Model of an ion on sidebands of two modes: bounds on ⟨σz⟩

A doublet (σz = ±1, σ₊ = σ₋† = |↑⟩⟨↓|) couples to untruncated oscillators a and b. In units of a's quantum,
H = a†a + b†b + σz + 0.3(a²σ₊ + a†²σ₋) + 1.5(b†σ₊ + bσ₋).
Enclose ⟨σz⟩ in the lowest of the states that H connects to |0,0,↓⟩ (no quanta in a, none in b).

Bounds are rounded outwards (lower ones down, upper ones up), and pivots are rounded down. Widths come from the printed numbers.

a²σ₊ annihilates |0,0,↓⟩, and b†σ₊ and a†²σ₋ alternately generate |0,0,↓⟩, |0,1,↑⟩, |2,1,↓⟩, |2,2,↑⟩, |4,2,↓⟩, …. In this chain d(n) = ⟨n|H|n⟩ and β(n) = ⟨n−1|H|n⟩², counting sites from 0.
|2j,j,↓⟩: d(2j) = 2j + j − 1 = 3j − 1, β(2j) = 0.09(2j)(2j−1).
|2j,j+1,↑⟩: d(2j+1) = 2j + (j+1) + 1 = 3j + 2, β(2j+1) = 2.25(j+1).
Thus d = −1, 2, 2, 5, 5, 8, 8, 11, … and β = 0, 2.25, 0.18, 4.5, 1.08, 6.75, 2.7, 9, ….

The lowest state is a trial state for H + εσz, whose lowest level therefore obeys E(ε) ≤ E(0) + ε⟨σz⟩. So E(0) is needed from above, and E(±ε) from below. The state ψ = (50, −21, 3, −1) has Σψ² = 2951 and Σdψ² = −2500 + 882 + 18 + 5 = −1595, and the links subtract 2(1050√2.25 + 63√0.18 + 3√4.5) ≥ 3216.18, so ⟨H⟩ ≤ (−1595 − 3216.18)/2951 ≤ −1.6303. Its own value of σz, (−2500 + 441 − 9 + 1)/2951 ≈ −0.700, is no bound.

For ε = 0.05, d(2j) = 3j − 1.05 and d(2j+1) = 3j + 2.05. For any weight q > 0, a link can lower the energy by at most qψ(n)² + (β/q)ψ(n−1)², by a completed square. So H ≥ diag R, with R(n) = d(n) − q(n) − β(n+1)/q(n+1) and q(0) = 0. The weights q(2j) = 1.25(2j) and q(2j+1) = 2.5(j+1) give
R(2j) = 3j − 1.05 − 1.25(2j) − 0.9 = 0.5j − 1.95,
R(2j+1) = 3j + 2.05 − 2.5(j+1) − 0.072(2j+1) = 0.356j − 0.522.
Beyond site 3, R(n) ≥ R(4) = −0.95 ≥ x = −1.6659, so there the pivots of H − x, eliminated inwards by p(n) = d(n) − x − β(n+1)/p(n+1), are at least q(n). From q(4) = 5, rounding down:
p(3): 6.7159 − 1.08/5 → 6.4999
p(2): 3.6159 − 4.5/6.4999 → 2.9235
p(1): 3.7159 − 0.18/2.9235 → 3.6543
p(0): 0.6159 − 2.25/3.6543 → 0.0001
All are positive, so E(0.05) ≥ −1.6659.

For ε = −0.05, d(2j) = 3j − 0.95 and d(2j+1) = 3j + 1.95. The same q gives R(2j) = 0.5j − 1.85 and R(2j+1) = 0.356j − 0.622. Beyond site 3, R(n) ≥ R(4) = −0.85 ≥ x = −1.5959, and from q(4) = 5:
p(3): 6.5459 − 1.08/5 → 6.3299
p(2): 3.6459 − 4.5/6.3299 → 2.9349
p(1): 3.5459 − 0.18/2.9349 → 3.4845
p(0): 0.6459 − 2.25/3.4845 → 0.0001
So E(−0.05) ≥ −1.5959.

Hence ⟨σz⟩ ≥ (−1.6659 + 1.6303)/0.05 = −0.712 and ⟨σz⟩ ≤ (−1.6303 + 1.5959)/0.05 = −0.688. With more digits in the energies:
last site kept | ε | lower | upper | width/range of σz
1 | ±0.1 | −0.82 | −0.57 | 0.13
1 | ±0.01 | −1.77 | 0.38 | 1.1
1 | ±0.001 | −11.4 | 10.1 | 11
3 | ±0.1 | −0.713 | −0.686 | 0.014
3 | ±0.01 | −0.709 | −0.691 | 0.0090
3 | ±0.001 | −0.78 | −0.62 | 0.080
7 | ±0.1 | −0.712 | −0.687 | 0.013
7 | ±0.01 | −0.7014 | −0.6989 | 0.0013
7 | ±0.001 | −0.70025 | −0.70000 | 1.3e-4

The curvature −E″(0) ≈ 0.24 adds about 0.24|ε| to the width at small ε, while errors in the energies are divided by |ε|. From the row with last site 7 and ε = ±0.001, −0.70025 ≤ ⟨σz⟩ ≤ −0.70000.